21 + 12 unequal charges on the sphere S² with the logarithmic repulsion −ln r

33 classical particles lie on the unit sphere in ℝ³: 21 of kind A with charge q = 1 and 12 of kind B with charge q = 10. A pair at chord distance r has the energy qq′ times −ln r. Enclose the lowest total energy E₀.

Bounds are rounded outwards (lower ones down, upper ones up). Unless stated otherwise, gaps come from the printed bounds.

With t = x·y = 1 − r²/2, two unit charges have f(t) = −½ ln(2 − 2t). The zonal polynomials of S² are P₁ = t, P₂ = (3t² − 1)/2, P₃ = (5t³ − 3t)/2, P₄ = (35t⁴ − 30t² + 3)/8, … By the addition theorem, Σ_ij z_i z_j P_k(t_ij) ≥ 0 for any weights z.

First take z = q. Then any h = Σ c_k P_k ≤ f with c₁, c₂, … ≥ 0 gives E₀ ≥ [19881c₀ − 1221h(1)]/2, as Σq = 141 and Σq² = 1221. That is the Delsarte–Yudin problem for M = 6627/407 ≈ 16.283 equal particles. If their low multipoles vanished, a particle's partners would have Σ t^j = M⟨t^j⟩ − 1, with the uniform average ⟨t^j⟩, that is −1, 4.4275, −1, 2.2565, −1, 1.3261, … The best h of degree m touches f at the nodes t of their Gauss or Radau rule, with weights w, and proves 610.5 Σ w f. The table uses the unrounded t and w.
m | t (w) | f(t) | lower bound
1 | −0.065 (15.28) | −0.3783 | −3530
2 | −1 (3.76), 0.240 (11.52) | −0.6931, −0.2094 | −3066
3 | −0.616 (7.41), 0.453 (7.87) | −0.5865, −0.04485 | −2870
4 | −1 (1.59), −0.372 (7.45), 0.538 (6.24) | −0.6931, −0.5046, 0.03974 | −2816.7
5 | −0.820 (3.64), −0.173 (6.34), 0.581 (5.3) | −0.6460, −0.4263, 0.08845 | −2799.4
6 | −1 (0.22), −0.794 (3.58), −0.161 (6.22), 0.583 (5.26) | −0.6931, −0.6387, −0.4212, 0.09036 | −2799.0

A single h touches f at the same t for all pairs, whatever their charges. Instead give pairs of the kinds a and b their own h_ab = c_ab + Σ G_k[a, b] P_k ≤ f. If the matrices G_k are positive semidefinite, each multipole term T_k = ½ Σ_ij q_i q_j G_k[a_i, a_j] P_k(t_ij) is nonnegative, and E is a constant plus Σ_pairs qq′(f − h_ab) + Σ T_k. A certificate of degree 4, checked in interval arithmetic, is
h_AA = −0.23337 + 0.6873 P₁ + 0.317 P₂ + 0.1817 P₃ + 0.092 P₄
h_AB = −0.2309 + 0.6579 P₁ + 0.2773 P₂ + 0.1265 P₃ + 0.0448 P₄
h_BB = −0.23765 + 0.6298 P₁ + 0.2426 P₂ + 0.0919 P₃ + 0.0236 P₄
The G_k pass an exact positivity test, with determinants 2.9×10⁻⁵, 8.9×10⁻⁶, 0.00070, 0.00016. The constant is qq′c_ab for each pair, less ½q² Σ_k G_k[a, a] for each particle:
E₀ ≥ 210 × (−0.23337) + 2520 × (−0.2309) + 6600 × (−0.23765) − 10.5 × 1.278 − 600 × 0.9879 = −2805.5247.

Semidefinite programs give the best certificates. The middle columns are the dual optimum's nearest shell with at least 0.05 partners, as t (partners), and are uncertified.
degree | A around A | A around B | B around B | lower bound | seconds
1 | 0.048 (20) | −0.017 (21) | −0.087 (11) | −3527 | 0.08
2 | 0.398 (16.64) | 0.308 (15.46) | 0.207 (8.36) | −3061 | 0.1
4 | 0.766 (12.95) | 0.632 (7.06) | 0.477 (4.92) | −2805.3 | 0.2
7 | 0.903 (6.93) | 0.712 (5.1) | 0.5 (4.54) | −2774.85 | 0.3
10 | 0.93 (4.13) | 0.751 (4.55) | 0.505 (4.26) | −2769.21 | 0.5
16 | 0.949 (2.05) | 0.776 (4.29) | 0.501 (4.1) | −2767.167 | 0.8
24 | 0.95 (1.49) | 0.777 (4.71) | 0.5 (3.86) | −2767.097 | 1.6

The best of 800 numerical descents (point group C1) has its nearest pairs in these ranges (up to four in a row).
pairs | t (partners) | energy of all such pairs
A around A | 0.96 to 0.21 (9.33), 0.13 to −0.59 (6.95), −0.65 to −1 (3.71) | −44.0643
A around B | 0.81 to 0.72 (4.75), 0.64 to 0.37 (1.67), 0.29 to −0.96 (14.58) | −578.0838
B around B | 0.53 to 0.25 (4.83), 0.16 (0.17), −0.19 to −0.61 (4.67), −0.72 to −0.74 (0.33) | −2144.3718
So −2767.097 ≤ E₀ ≤ −2766.519. Relative to the correlation energy (the 964.5 saved over random positions), the gap is 3.4% with a single h of degree 6, and with matrices 79% at degree 1, 31% at 2, 4.0% at 4, 0.86% at 7, 0.28% at 10, 0.067% at 16 and 0.060% at 24.

From unrounded values, the last gap comes from f − h on BB pairs (15%), f − h on AB pairs (15%), T₁₁ (8%), T₁₂ (7%) and other terms, each no larger (55% in all). In the degree-24 certificate, the top eigenvectors of G₁, G₂, …, times the charges, weight a B 9.36, 8.15, 6.52, 4.63, 2.7, 0.93, −0.5, −1.46 times as much as an A, against the charge ratio 10.